The ¹P terms of g¹² with contact repulsion: a test of Hund's first rule by pair counting

Twelve spin-½ fermions occupy the 18 states of one l = 4 shell, without spin–orbit coupling. With n_λ the number of pairs of orbital angular momentum λ,
H = 100 n₀ + 26 n₂ + 16 n₄ + 14 n₆ + 20 n₈,
scaled and rounded from a contact repulsion. Bound E, the lowest of the three ¹P terms, and compare it with the term that Hund's rules pick.

Bounds are rounded outwards (lower ones down, upper ones up), and the distance to Hund's term up. Gaps and percentages come from the printed numbers.

Hund's term ⁷M occurs once and contains the determinant with m = 4, …, −4 up and m = 4, 3, 2 down. That has n₀ = 1/3, n₁ = 4, n₂ = 5/3, n₃ = 28/3, n₄ = 3, n₅ = 599/39, n₆ = 13/3, n₇ = 290/13 and n₈ = 17/3, so E(⁷M) ≈ 298.67.

Minimizing ⟨H⟩ over mean n_λ ≥ 0, under conditions that every state obeys, bounds E from below. Of the 66 pairs, spin 0 makes Y = n₁ + n₃ + n₅ + n₇ = S(S + 1)/2 + 3·12·10/8 = 45 triplets. L = 1 fixes X = 2 n₁ + 6 n₂ + 12 n₃ + 20 n₄ + 30 n₅ + 42 n₆ + 56 n₇ + 72 n₈ at 2 + 12·10·20 = 2402. So E ≥ 294.0, at n₅ = 500/13, n₆ = 21 and n₇ = 85/13. The squares of the charge and spin multipoles of rank k ≤ 8 can't be negative: G_k = 12 + 2 Σ R_k n_λ ≥ 0 and G′_k = 36 + 2 (Σ_(λ odd) − 3 Σ_(λ even)) R_k n_λ ≥ 0, with the 6j symbol R_k = 9(−1)^λ{4 4 λ; 4 4 k}. The six holes form pairs too. In a channel of w = 2λ + 1 (singlet) or 3(2λ + 1) (triplet) states, reordering the operators counts h_λ = n_λ + w(1 − 2·12/18) ≥ 0 of them, so n₀ ≥ 1/3, n₁ ≥ 3, n₂ ≥ 5/3, n₃ ≥ 7, n₄ ≥ 3, n₅ ≥ 11, n₆ ≥ 13/3, n₇ ≥ 15 and n₈ ≥ 17/3. With v particles unpaired (the seniority), the quasi-spin Casimir gives n₀ = (12 − v)(8 − v)/36. Only v = 6 occurs here, so n₀ = 1/3.

Each step imposes the violated condition that raises the bound most. Only the closest runners-up are named, and bounds come from the unrounded minima.
1. Imposing n₈ ≥ 17/3 gives E ≥ 328.0, at n₅ = 45, n₆ = 46/3 and n₈ = 17/3. In its place, n₀ ≥ 1/3 would give 322.6, n₂ ≥ 5/3 would give 314.0 and n₄ ≥ 3 would give 300.0.
2. Imposing n₀ ≥ 1/3 gives E ≥ 356.6, at n₀ = 1/3, n₅ = 578/13, n₆ = 15, n₇ = 7/13 and n₈ = 17/3. In its place, n₂ ≥ 5/3 would give 348.0, G′₁ (which was −18) would give 336.3 and n₄ ≥ 3 would give 334.0.
3. Imposing n₂ ≥ 5/3 gives E ≥ 376.6, at n₀ = 1/3, n₂ = 5/3, n₅ = 548/13, n₆ = 40/3, n₇ = 37/13 and n₈ = 17/3. In its place, G′₁ (which was −16) would give 363.7.
4. Imposing n₄ ≥ 3 gives E ≥ 382.6, at n₀ = 1/3, n₂ = 5/3, n₄ = 3, n₅ = 515/13, n₆ = 31/3, n₇ = 70/13 and n₈ = 17/3. In its place, G′₁ (which was −3.5) would give 378.2.
5. Imposing n₁ ≥ 3 gains nothing, but moves the minimum to n₀ = 1/3, n₁ = 3, n₂ = 5/3, n₄ = 3, n₅ = 434/13, n₆ = 31/3, n₇ = 112/13 and n₈ = 17/3.
6. Imposing n₃ ≥ 7 gains nothing, but moves the minimum to n₀ = 1/3, n₁ = 3, n₂ = 5/3, n₃ = 7, n₄ = 3, n₅ = 280/13, n₆ = 31/3, n₇ = 175/13 and n₈ = 17/3.
7. Imposing n₇ ≥ 15 gains nothing, but moves the minimum to n₀ = 1/3, n₁ = 31/7, n₂ = 5/3, n₃ = 7, n₄ = 3, n₅ = 130/7, n₆ = 31/3, n₇ = 15 and n₈ = 17/3.
8. G₂ = 12 + (1540 n₀ + 1309 n₁ + 883 n₂ + 334 n₃ − 230 n₄ − 665 n₅ − 791 n₆ − 392 n₇ + 784 n₈)/770 is −4.27 there. Imposing G₂ ≥ 0 gains nothing, but moves the minimum to n₀ = 1/3, n₁ = 3, n₂ = 5/3, n₃ ≈ 12.50, n₄ = 3, n₅ ≈ 12.24, n₆ = 31/3, n₇ ≈ 17.27 and n₈ = 17/3.
9. G′₄ = 36 − (6006 n₀ − 1001 n₁ − 897 n₂ + 949 n₃ − 1401 n₄ − 581 n₅ + 2163 n₆ + 784 n₇ + 588 n₈)/1001 is −1.24 there. Imposing G′₄ ≥ 0 gains nothing, but moves the minimum to n₀ = 1/3, n₁ ≈ 3.34, n₂ = 5/3, n₃ ≈ 11.85, n₄ = 3, n₅ ≈ 12.62, n₆ = 31/3, n₇ ≈ 17.19 and n₈ = 17/3.
Now all 25 hold. The linear program's multipliers give a certificate, in which no term after the first is negative in this sector. Using Σ n_λ = 66,
H = 1148/3 + 6 h₈ + 86 h₀ + 12 h₂ + 2 h₄ − 14 (Y − 45) ≥ 1148/3.

The best ¹P vector in 490 determinants, with n_λ ≈ 0.33, 3.95, 2.39, 8.79, 5.35, 14.68, 6.29, 17.59, 6.64, gives E ≤ 402.0. Its excess of 19.4 over 382.6 comes from the certificate's terms (multiplier times value in the unrounded state), led by 12·0.728 for h₂ (45%), 6·0.971 for h₈ (30%) and 2·2.35 for h₄ (24%). The other 1% is rounding. The linear program (5 ms) leaves a gap of 19% of 103.4, that vector's distance to ⁷M. For O cubic in the fermion operators, O†O + OO† ≥ 0 has no three-body part. These T1 and T2 conditions (0.1 s) raise the bound to 384.4 (gap 17%).
So 85.7 ≤ E − E(⁷M) ≤ 103.4, with the lower bound from the run with T1 and T2, whose own certificate isn't printed. The ¹P terms obey Hund's first rule, as is proved from step 1 on.

Lower and upper bounds on the lowest term of each of these types, measured from ⁷M:
term | how many | linear program | + T1, T2 | at most
¹S | 7 | 83.9 | 85.7 | 87.5
¹P | 3 | 83.9 | 85.7 | 103.4
¹D | 13 | 83.9 | 85.8 | 98.0
¹F | 11 | 83.9 | 85.9 | 92.2
¹G | 19 | 83.9 | 86.2 | 92.0
¹H | 13 | 83.9 | 86.5 | 96.0
¹I | 21 | 83.9 | 87.1 | 92.5
¹K | 14 | 83.9 | 87.9 | 96.1
¹L | 17 | 83.9 | 88.8 | 95.0